Bounds on the magnetization curve of the spin-1/2 Heisenberg antiferromagnet on a modulated face-centred cubic lattice, J = (3/4, 1/2, 1, 1)

Spins 1/2 sit on an infinite face-centred cubic lattice with a periodic pattern of couplings. Its 3D cell has four sites (A1, A2, B1, B2), and B1(1,1,0) is B1 shifted by (1,1,0) cells. Each cell's 24 bonds form four symmetry classes:
class 1, J₁ = 3/4: A1–B1, A1–B1(1,1,0), A1–B2, A1–B2(−1,1,0), A2–B1, A2–B1(1,1,0), A2–B2(0,0,1), A2–B2(−1,1,1) (making separate nets)
class 2, J₂ = 1/2: A1–B1(1,0,0), A1–B1(0,1,0), A1–B2(−1,0,0), A1–B2(0,1,0), A2–B1(1,0,0), A2–B1(0,1,0), A2–B2(−1,0,1), A2–B2(0,1,1) (making separate nets)
class 3, J₃ = 1: A1–A1(1,0,0), A1–A1(0,1,0), A2–A2(1,0,0), A2–A2(0,1,0) (making sheets)
class 4, J₄ = 1: B1–B1(1,0,0), B1–B1(0,1,0), B2–B2(1,0,0), B2–B2(0,1,0) (making sheets)
H = Σ J Sᵢ·Sⱼ − h Σ Sᶻᵢ counts each bond once, with ħ = 1. Bound the ground-state energy per site e at every h ≥ 0, and the field h* at which all spins become polarized.

Decimal bounds and ranges are rounded outwards (lower ends down, upper ends up). Gaps come from the rounded bounds.

Let c₁, c₂, c₃, c₄ be the mean of ⟨S·S⟩ over each class, and m that of ⟨Sᶻ⟩, which by site letter is m = (1/2)m(A) + (1/2)m(B). Then e = (3/2)c₁ + c₂ + c₃ + c₄ − hm. A piece with total spin T has Tᶻ ≤ T, so any rising line under its levels, plotted against T, is an operator inequality in Tᶻ. Averaged over the piece's symmetry copies, it holds for these means in any state. S₁, S₂, … are a piece's spins as listed, and a sum of spins shares its letter with its quantum number.

The bond A1–B1 has levels −3/4, 1/4 at T = 0, 1, so c₁ ≥ max[−3/4, m(A) + m(B) − 3/4].
The bond A1–B1(1,0,0) likewise gives c₂ ≥ max[−3/4, m(A) + m(B) − 3/4].
The bond A1–A1(1,0,0) likewise gives c₃ ≥ max[−3/4, 2m(A) − 3/4].
The bond B1–B1(1,0,0) likewise gives c₄ ≥ max[−3/4, 2m(B) − 3/4].
(a) On the tetrahedron {A1, B2, A1(1,0,0), B2(0,1,0)}, T = S₁+S₂+S₃+S₄ gives S₁·S₂ + S₁·S₃ + S₁·S₄ + S₂·S₃ + S₂·S₄ + S₃·S₄ = (1/2)T(T+1) − 3/2. Its lowest level for each T is −3/2, −1/2, 3/2 at T = 0, 1, 2, and Tᶻ averages to 2m(A) + 2m(B). So
  2c₁ + 2c₂ + c₃ + c₄ ≥ max[−3/2, 2m(A) + 2m(B) − 3/2, 4m(A) + 4m(B) − 5/2].
(b) On the eight-arm star {A1, B1, B2, A1(1,0,0), A1(−1,0,0), A1(0,1,0), A1(0,−1,0), B1(1,1,0), B2(−1,1,0)}, K = S₂+…+S₉ and T = S₁+K give S₁·K = (1/2)T(T+1) − (1/2)K(K+1) − 3/8. Its lowest level for each T is −1, −3/2, −2, −5/2, 2 at T = 1/2, 3/2, 5/2, 7/2, 9/2, and Tᶻ averages to 5m(A) + 4m(B). So
  4c₁ + 4c₃ ≥ max[−5/2, (45/2)m(A) + 18m(B) − 73/4].
(c) On the four-arm star {B1, B1(1,0,0), B1(−1,0,0), B1(0,1,0), B1(0,−1,0)}, K = S₂+S₃+S₄+S₅ and T = S₁+K give S₁·K = (1/2)T(T+1) − (1/2)K(K+1) − 3/8. Its lowest level for each T is −1, −3/2, 1 at T = 1/2, 3/2, 5/2, and Tᶻ averages to 5m(B). So
  4c₄ ≥ max[−3/2, (25/2)m(B) − 21/4].

Minimizing e under these, with c₁ ≤ 1/4, c₂ ≤ 1/4, c₃ ≤ 1/4, c₄ ≤ 1/4, |m(A)| ≤ 1/2 and |m(B)| ≤ 1/2, gives a broken line:
h | optimal c₁, c₂, c₃, c₄ | optimal m(A), m(B) | e ≥
0 to 2 | 1/8, −5/16, −3/4, −3/8 | −3/16, 3/16 | −5/4
2 to 4 | −1/4, 1/4, −3/8, −3/8 | 3/16, 3/16 | −7/8 − (3/16)h
4 to 7 | −1/4, 1/4, −1/8, −3/8 | 5/16, 3/16 | −5/8 − (1/4)h
above 7 | 1/4, 1/4, 1/4, 1/4 | 1/2, 1/2 | 9/8 − (1/2)h
As e is concave in h, and its slope is at least −1/2, only the corners need proof, each by a positive combination of the inequalities:
  h = 0: e = (1/2)(2c₁ + 2c₂ + c₃ + c₄) + (1/2)(c₁ + c₃) + (1/2)c₄ ≥ −3/4 − 5/16 − 3/16 = −5/4
  h = 2: e = (1/2)(2c₁ + 2c₂ + c₃ + c₄ − 2m(A) − 2m(B)) + (1/2)(c₁ + c₃) + (1/2)c₄ ≥ −3/4 − 5/16 − 3/16 = −5/4
  h = 4: e = (1/2)(−c₂) + (1/4)(c₃ − 2m(A)) + (1/4)(c₄ − 2m(B)) + (3/4)(2c₁ + 2c₂ + c₃ + c₄ − 2m(A) − 2m(B)) ≥ −1/8 − 3/16 − 3/16 − 9/8 = −13/8
  h = 7: e = (1/2)(c₁ − m(A) − m(B)) + (1/2)(c₃ − 2m(A)) + (1/2)(c₄ − 2m(B)) + (1/2)(2c₁ + 2c₂ + c₃ + c₄ − 4m(A) − 4m(B)) ≥ −3/8 − 3/8 − 3/8 − 5/4 = −19/8

Trial states give upper bounds. In the cone state the spins have azimuth 0° at A1, 0° at A2, 180° at B1, 180° at B2, advancing by 180°, 180° and 0° per cell along the axes, and one polar angle θ. So e ≤ −(5/8) sin²θ + (9/8) cos²θ − (1/2)h cos θ, which is least at cos θ = (1/7)h, up to 1.
State 1 has all spins up: c₁ = 1/4, c₂ = 1/4, c₃ = 1/4, c₄ = 1/4 and m = 1/2, so e ≤ 9/8 − (1/2)h.

The pieces are added one at a time below. Gaps are relative to 0.625, the size of the trial energy at h = 0. The last column is what the inequalities allow once e is at most the trial energy, before that is rounded.
h | e ≥ from bonds | with (a) | with (b) | with (c) | e ≤ | gap | m over its saturated value
0 | −3.375 | −1.625 | −1.438 | −1.250 | −0.625 (cone) | 100% | ≤ 0.50
1 | −3.375 | −1.625 | −1.438 | −1.250 | −0.660 (cone) | 94% | ≤ 0.58
2 | −3.375 | −1.625 | −1.438 | −1.250 | −0.767 (cone) | 77% | ≤ 0.65
3 | −3.375 | −1.625 | −1.532 | −1.438 | −0.946 (cone) | 79% | ≤ 0.72
4 | −3.375 | −1.625 | −1.625 | −1.625 | −1.196 (cone) | 69% | ≤ 0.79
5 | −3.375 | −1.875 | −1.875 | −1.875 | −1.517 (cone) | 57% | 0.17 to 0.86
6 | −3.375 | −2.125 | −2.125 | −2.125 | −1.910 (cone) | 34% | 0.33 to 0.93

Above h = 7 the lower bound equals the polarized state's energy, so h* ≤ 7. The cone is lower than that state up to h = 7. So h* = 7 exactly.